Random springs in a harmonic ABAB chain: the zero-point energy

Atoms of mass 1 (A) and 2 (B) on the infinite ABAB chain (sites of two types alternate) have one displacement x each. An A site (1/2 of all) has 2 neighbours, and a B site has 2 neighbours. A bond costs ½K(x_i − x_j)², with K = 1. Independently, with probability 1/5, each bond has its stiffness multiplied by 1/4.
Bound the quantum ground-state energy per atom, e, with ħ = 1.

Bounds and ranges, including those in percent, are rounded outwards (lower ends down, upper ends up). Gaps and other percentages come from the printed bounds.

Let ξ = 1 or 1/4 be the factor on a bond's stiffness, so that ξ_k = ⟨ξᵏ⟩ = 0.85, 13/16, 0.803125, 205/256, 4097/5120. With D the force-constant matrix in mass-weighted coordinates, e = ½ tr √D per atom. This is 0.54532 to 0.54537 if every ξ = 1, and 0.27266 to 0.27269 if every ξ = 1/4. It is jointly concave in the ξ's and, as a trace norm, jointly convex in their square roots. By Jensen's inequality, the uniform crystal with ξ = 0.85 gives e ≤ 0.5029, and that with ξ = 0.81 = ⟨√ξ⟩² gives e ≥ 0.4907. The latter is also the energy of two pure domains, up to rounding.

At most μ₀ = 1 mode per atom can have ω > 0. The moments μ_k = tr Dᵏ per atom are sums over closed walks on the springs. Staying on one has the weight K(1/m_i + 1/m_j), and stepping to another at the same atom ±K/m. Using one bond j times brings a factor ξ_j:
μ₁ = (3/2)ξ₁ = 1.275
μ₂ = (9/4)ξ₂ + (5/4)ξ₁² = 2.73125
μ₃ = (27/8)ξ₃ + (45/8)ξ₁ξ₂ = 6.5953125
μ₄ = (81/16)ξ₄ + (45/4)ξ₁ξ₃ + (107/16)ξ₂² + ξ₁²ξ₂ = 428433/25600
μ₅ = (243/32)ξ₅ + (675/32)ξ₁ξ₄ + (465/16)ξ₂ξ₃ + (15/4)ξ₁²ξ₃ + (15/4)ξ₁ξ₂² ≈ 43.67887

Now 2e sums ω over the modes, and μ_k sums ω²ᵏ. By Hölder's inequality, e ≤ ½√(μ₀μ₁) ≤ 0.5646 and e ≥ ½√(μ₁³/μ₂) ≥ 0.4355. Polynomials that are nonnegative for ω ≥ 0 and have no odd power beyond ω, summed over the modes, do better:
(ω − 0.5)²(ω − 1.5)²(ω² + 4ω + 4.75) = ω⁶ − 5.75ω⁴ + 14.6875ω² − 12ω + 2.671875 ≥ 0, so 24e ≤ 2.671875μ₀ + 14.6875μ₁ − 5.75μ₂ + μ₃, or e ≤ 0.5121.
ω(ω − 1)²(ω − 1.5)²(124ω³ + 620ω² + 1111ω + 750) = 124ω⁸ − 842ω⁶ + 2155.75ω⁴ − 3125.25ω² + 1687.5ω ≥ 0, so 3375e ≥ 3125.25μ₁ − 2155.75μ₂ + 842μ₃ − 124μ₄, or e ≥ 0.4666.

Such polynomials with n double roots need the moments up to μ_2n, and the best roots are Gauss nodes. The moments are exact, from an expansion in the fluctuations of ξ with the listed number of terms.
n | μ_2n/μ_(2n−1) | terms | e ≥ | e ≤ | gap/upper bound | seconds from n − 1 to n
2 | 2.54 | 48 | 0.470 | 0.510 | 7.8% | 0.002
3 | 2.66 | 128 | 0.4821 | 0.5011 | 3.8% | 0.002
4 | 2.73 | 312 | 0.4858 | 0.4976 | 2.4% | 0.002
5 | 2.77 | 712 | 0.4886 | 0.4960 | 1.5% | 0.004
6 | 2.80 | 1568 | 0.4897 | 0.4952 | 1.1% | 0.005
8 | 2.84 | 7072 | 0.4911 | 0.4944 | 0.67% | 0.02
10 | 2.86 | 30208 | 0.49185 | 0.49390 | 0.42% | 0.1
12 | 2.88 | 125312 | 0.49223 | 0.49367 | 0.29% | 0.5
14 | 2.90 | 511488 | 0.49246 | 0.49354 | 0.22% | 2
16 | 2.91 | 2068992 | 0.49262 | 0.49346 | 0.17% | 8
In all, 0.49262 ≤ e ≤ 0.49346.

The random mixture lies 0.3% to 0.6% above two pure domains. At other probabilities, with n = 15:
probability | μ₁ | μ₂ | e ≥ | e ≤ | excess over domains
0.1 | 1.3875 | 3.1086 | 0.51888 | 0.51974 | 0.1% to 0.4%
0.25 | 1.21875 | 2.5479 | 0.47928 | 0.48025 | 0.4% to 0.7%
0.5 | 0.9375 | 1.6836 | 0.41176 | 0.41289 | 0.6% to 1.0%
0.75 | 0.65625 | 0.90723 | 0.34256 | 0.34377 | 0.4% to 0.9%
0.9 | 0.4875 | 0.48359 | 0.30034 | 0.30152 | 0.1% to 0.6%